He⁺ in a hard sphere with a tetrahedral field and a magnetic field

In atomic units and without spin, H = ½(p + A)² − 2/r + 20(x²z − y²z), with A = 4(−y, x, 0), in the continuum ball r < 1, with ψ = 0 at its wall. Enclose E, the lowest level with L_z ≡ 1 mod 2. Levels are counted within that sector.

Bounds are rounded outwards (lower ones and floors down, upper ones up). Gaps come from the printed numbers.

Split off U = 20(x²z − y²z) + 8(x² + y²), which is at least −7.7 in the ball. The rest, including 4L_z, separates, and local energies bound its first levels:
level | orbital (m) | at least | with U = −7.7
1 | 2p (−1) | 2.30 | −5.40
2 | 3d (−1) | 9.31 | 1.61
3 | 4f (−3) | 9.36 | 1.66
4 | 2p (1) | 10.30 | 2.60
5 | 3d (1) | 17.31 | 9.61
6 | 4f (−1) | 17.36 | 9.66
7 | 5g (−3) | 18.58 | 10.88
8 | 6h (−5) | 20.98 | 13.28

Try f = r(1 − r)Y(1, −1), where Y(ℓ, m) are normalized spherical harmonics with Condon–Shortley signs.
  (x²z − y²z)Y(1, −1) = r³[−(2√5/35)Y(2, 1) + (√30/105)Y(4, 1) + (√210/105)Y(4, −3)], and ⟨r³⟩ = 7/24.
  (x² + y²)Y(1, −1) = r²[(4/5)Y(1, −1) − (2√14/35)Y(3, −1)], and ⟨r²⟩ = 5/12.
With ⟨½p²⟩ = 21/2 and ⟨1/r⟩ = 7/4, E ≤ 10.5 − 3.5 − 4 + 8/3 ≤ 5.67, and the variance is 49.73. Temple's bound E ≥ ⟨H⟩ − variance/(ρ − ⟨H⟩) needs a floor ρ under level 2 but above ⟨H⟩, and 1.61 is too low.

To raise it, replace U by sU − 7.7(1 − s), so that every level rises with s. A floor ρ for one level then stays valid at larger s. There, each negative root of (H − ρ)v = μ(H − ρ)²v in a basis gives a floor ρ + 1/μ for one of the levels below (Lehmann). With 504 polynomials, and each s chosen beforehand from their Ritz values:
s | floor used | new floors, from level 1 | seconds, given the matrices
0.2 | 13.28 for level 8 | −3.42, 3.47, 3.92, 4.60, 11.46, 11.68, 13.01 | 0.2
0.3 | 13.01 for level 7 | −2.43, 4.39, 5.05, 5.61, 12.36, 12.69 | 0.09
0.9 | 12.36 for level 5 | 3.42, 9.80, 11.51, 11.88 | 0.07
1 | 11.51 for level 3 | 4.39, 10.69 | 0.08
With ρ = 10.69 as the floor for level 2, the single function f gives E ≥ 5.667 − 49.73/5.023 ≥ −4.3. Three orthogonal functions, each normalized, do better:
function | row of H | row of H² | coefficient
r(1 − r)Y(1, −1) | 5.667, 5.112, −0.840 | 81.841, 276.975, −29.417 | 20
r(1 − r)(r − 5/8)Y(1, −1) | 5.112, 26.731, −0.650 | 276.975, 1320.027, −47.835 | −4
r²(1 − r)Y(2, 1) | −0.840, −0.650, 21.327 | −29.417, −47.835, 611.215 | 1
That mixture has ⟨H⟩ ≈ 1869.503/417 ≈ 4.483, ⟨H²⟩ ≈ 9358.047/417 ≈ 22.441 and variance 2.34, so 4.10 ≤ E ≤ 4.49.

Lehmann's lower bound is Temple's for the best mixture. Here it and Ritz's upper bound use polynomials in r, x, y and z that vanish at the wall, and Δ ≈ 6.30 is the distance to level 2.
degree | functions | Lehmann from 10.69 | Ritz | gap/Δ | seconds, given the matrices
2 | 2 | −4.3 | 5.7 | 1.6 | 0.003
3 | 6 | 4.13 | 4.47 | 0.054 | 0.002
4 | 14 | 4.17 | 4.45 | 0.044 | 0.003
5 | 26 | 4.338 | 4.402 | 0.010 | 0.003
6 | 44 | 4.3876 | 4.3919 | 6.8e-4 | 0.004
8 | 100 | 4.39117 | 4.39153 | 5.7e-5 | 0.007
10 | 190 | 4.3915039 | 4.3915064 | 4.0e-7 | 0.02
The first floor, 1.61, is below E itself.

The best function has ⟨x²z − y²z⟩ ≈ −0.00644 (f has 0) and ⟨x² + y²⟩ ≈ 0.258 (f has 0.333), and its largest weights are 0.9941 on Y(1, −1), 0.0020 on Y(3, −1), 0.0019 on Y(2, 1), 0.0019 on Y(4, −3) and 4.4e-5 on Y(4, 1) (uncertified).

Scaling the applied fields:
factor | steps in s | level 2's floor before | after | lower | upper
0.1 | 1 | 5.93 | 6.72 | 5.9256 | 5.9257
0.3 | 1 | 5.19 | 7.69 | 5.2984 | 5.2985
0.7 | 3 | 3.71 | 10.01 | 4.5483 | 4.5484
1 | 4 | 1.61 | 10.69 | 4.3915 | 4.3916
1.3 | 6 | −4.25 | 10.29 | 4.5322 | 4.5323